Two strictly correlated electrons in a harmonic dot

In the continuous plane, two electrons have the angle-averaged density ρ of oscillator orbitals of unit length. By radial nodes and angular momentum, the occupations are 1 in (0, 0) and 1 in (1, 1). Pairs at distance d repel with w = exp(−d/2)/d. V is the least mean repulsion of any plan, a joint distribution of the two positions with density ρ.

Bounds on the repulsion are rounded outwards (lower ones down, upper ones up). Gaps come from the printed numbers.

The distance is at most r₁ + r₂, with equality on opposite sides of the centre. Its mean is therefore at most ∫rρ ≈ 1·0.8862 + 1·1.828 ≈ 2.714, and as w is falling and convex, V ≥ w(∫rρ) ≥ 0.0948. Convexity also makes it best to match small radii with large ones, since swapping partners brings two distances closer together whenever one pair has both larger radii. With N(r) the mean number within r, the optimal plan has N(r₁) = t and N(r₂) = 2 − t, for t uniform in (0, 1). The two radii meet at r = 1.10.

To bound its energy, cut t into K equal slices. Since w is convex, a pair's mean repulsion in a slice is at least w at its mean distance (Jensen), and at most the chord of w there, drawn across all distances that the positions' ranges allow (w at the least, if they are unbounded). For K = 5, with the chords from unrounded radii:
t | inner radius | outer radius | mean distance | repulsion ≥ | ≤
0 to 0.2 | 0 to 0.435 | 2.53 to ∞ | 0.2922 + 2.822 | 0.0676 | 0.1121
0.2 to 0.4 | 0.435 to 0.614 | 2.21 to 2.53 | 0.5287 + 2.362 | 0.0815 | 0.0836
0.4 to 0.6 | 0.614 to 0.765 | 1.92 to 2.21 | 0.691 + 2.07 | 0.0910 | 0.0931
0.6 to 0.8 | 0.765 to 0.918 | 1.45 to 1.92 | 0.8405 + 1.709 | 0.1096 | 0.1149
0.8 to 1 | 0.918 to 1.10 | 1.10 to 1.45 | 1.006 + 1.248 | 0.1437 | 0.1491

Averaging over the slices, with the last upper bound standing for V in gap/V:
K | V ≥ | V ≤ | gap/V | time
1 | 0.0948 | 0.5220 | 432% | <0.01 s
2 | 0.0974 | 0.1596 | 63% | <0.01 s
5 | 0.09868 | 0.11056 | 12% | 0.02 s
20 | 0.09894 | 0.10022 | 1.3% | 0.06 s
100 | 0.098977 | 0.099096 | 0.12% | 0.3 s
500 | 0.0989812 | 0.0989948 | 0.014% | 2 s

The dual certificate is the Kantorovich potential u, with u′(r) = w′(r + f), where f is the partner's radius, and u(∞) = 0. Then u(r₁) + u(r₂) − w(d) is greatest on the plan, where it equals 0.3228, so V = ∫ρu − 0.3228. Uncertified values:
r | N(r) | f | w(r + f) | u(r) | u(f)
0.1 | 0.010 | 3.322 | 0.0528 | 0.3195 | 0.0561
0.22 | 0.049 | 2.954 | 0.0644 | 0.3138 | 0.0734
0.38 | 0.152 | 2.624 | 0.0741 | 0.3046 | 0.0923
0.53 | 0.299 | 2.36 | 0.0816 | 0.2948 | 0.1096
0.65 | 0.446 | 2.15 | 0.0881 | 0.2861 | 0.1248
0.77 | 0.606 | 1.909 | 0.0978 | 0.2765 | 0.1440
0.88 | 0.752 | 1.587 | 0.1181 | 0.2662 | 0.1747
1 | 0.896 | 1.2407 | 0.1456 | 0.2512 | 0.2172
1.2 | 1.077 | 1.0248 | 0.1478 | 0.2228 | 0.2478
1.7 | 1.290 | 0.848 | 0.1098 | 0.1631 | 0.2695
2.2 | 1.590 | 0.622 | 0.0864 | 0.1210 | 0.2883
2.6 | 1.837 | 0.393 | 0.0748 | 0.0938 | 0.3038